10 repelling beads joined by 11 springs into two beads bridged by strands of 3, 3 and 5 springs

Classical beads a to j move in a plane. Each of the springs ab, af, aj, bc, cd, de, dg, ef, gh, hi, ij has the energy r²/2, and each of the 45 pairs of beads adds −ln r, r being their distance. Springs can cross. Enclose the lowest energy E₀.

Bounds are rounded outwards (lower ones down, upper ones up), the best c down, and energies in other dimensions up. Unless stated otherwise, gaps come from the printed bounds.

For any w > 0, −ln r ≥ m(w) − wr²/2 with m = (1 + ln w)/2, and equality at w = 1/r². Giving each pair a weight w leaves Σ m(w) plus a quadratic form in the positions, with the matrix Ω = L − L(w), where L is the springs' graph Laplacian and L(w) that of the weights. So Ω ⪰ 0 proves E₀ ≥ Σ m(w).

Equal weights. The degrees are 3, 2, 2, 3, 2, 2, 2, 2, 2, 2, and det(λ − L) = λ(λ − 1)(λ − 2)(λ − 3)(λ³ − 7λ² + 13λ − 5)(λ³ − 9λ² + 23λ − 13). Its lowest nonzero root, 0.5188, must cover the eigenvalue 10w of L(w), so w = 0.05188 and E₀ ≥ −44.08.

Paths. There are 11, 14, 14, 6 pairs at graph distances D = 1, 2, 3, 4. Try w = c/D². By Cauchy–Schwarz a pair's r² is at most D times the sum of r² along a shortest path, so it loads each spring there by c/D, shared equally among such paths. The loads, divided by c, are
aj dg: 1 + 3/2 + 5/3 + 3/4 = 4.9167
ab af cd de: 1 + 3/2 + (7/2)/3 + (5/3)/4 = 4.0833
gh ij: 1 + 2/2 + 4/3 + (8/3)/4 = 4
hi: 1 + 2/2 + 3/3 + (8/3)/4 = 3.6667
bc ef: 1 + 2/2 + (7/2)/3 + (5/3)/4 = 3.5833
Loads up to 1 keep Ω ⪰ 0, so c ≈ 0.2034. The unrounded c gives m ≈ −0.2963, −0.9895, −1.3949, −1.6826 and E₀ ≥ −46.74. Testing Ω directly allows c = 0.2977, for −38.17.

Free weights. E is convex in the Gram matrix of the beads, so its minimum in 9 dimensions is easy to find, and its unrounded distances give the best w, here rounded down.
pairs | D | r | w | m | r in 2D
ab af cd de | 1 | 1.974 | 0.256 | −0.1813 | 1.25–2.29
aj dg | 1 | 2.398 | 0.173 | −0.3772 | 2.45
bc ef | 1 | 1.789 | 0.312 | −0.0824 | 1.71–2.02
gh ij | 1 | 2.011 | 0.247 | −0.1992 | 2.08
hi | 1 | 1.851 | 0.291 | −0.1172 | 1.95
ac ae bd df | 2 | 3.225 | 0.0961 | −0.6712 | 2.95–3.69
ai dh | 2 | 4.123 | 0.0588 | −0.9168 | 4.22
bf ce | 2 | 2.677 | 0.139 | −0.4866 | 1.80
bj cg eg fj | 2 | 3.934 | 0.0646 | −0.8698 | 3.02–4.63
gi hj | 2 | 3.431 | 0.0849 | −0.7331 | 3.63
ad | 3 | 3.636 | 0.0756 | −0.7911 | 4.17
ah di | 3 | 4.871 | 0.0421 | −1.0839 | 5.09
be cf | 3 | 3.220 | 0.0964 | −0.6696 | 2.58
bg cj ej fg | 3 | 4.789 | 0.0435 | −1.0675 | 4.11–5.53
bi ch eh fi | 3 | 5.315 | 0.0354 | −1.1705 | 4.30–6.09
gj | 3 | 4.174 | 0.0574 | −0.9289 | 4.53
ag dj | 4 | 4.574 | 0.0477 | −1.0214 | 4.99
bh ci ei fh | 4 | 5.618 | 0.0316 | −1.2273 | 4.67–6.40
Ω has the diagonal 1.899, 0.925, 0.925, 1.899, 0.925, 0.925, 1.174, 1.142, 1.142, 1.174, and exact elimination finds only the positive pivots 1.90, 0.634, 0.253, 0.359, 0.567, 0.008, 0.186, 0.01, 0.007. So E₀ ≥ −33.73. Weights of 14 digits (<0.01 s) give −33.70, and with the best of 150 descents in 2D,
−33.70 ≤ E₀ ≤ −32.31.

Relative to the spring energy, which the virial theorem fixes at 22.5, the gap is 52% with equal weights, 64% with paths, 26% with the best c and 6.2% with free weights. The relaxed optimum spans 3 dimensions (numerically), with Σx² = 41.8, 20.2, 7.17 along its principal axes. The trial has Σx² = 46.0, 24.3. Of the gap, from unrounded values, 4.6% is the quadratic form Ω, and the tangents lose 95.4%, led by the rows of ab (26.4%), bf (18.0%) and bj (12.9%). The best energies found in 1D (−22.65) and in 3D (−33.69) obey the same bound.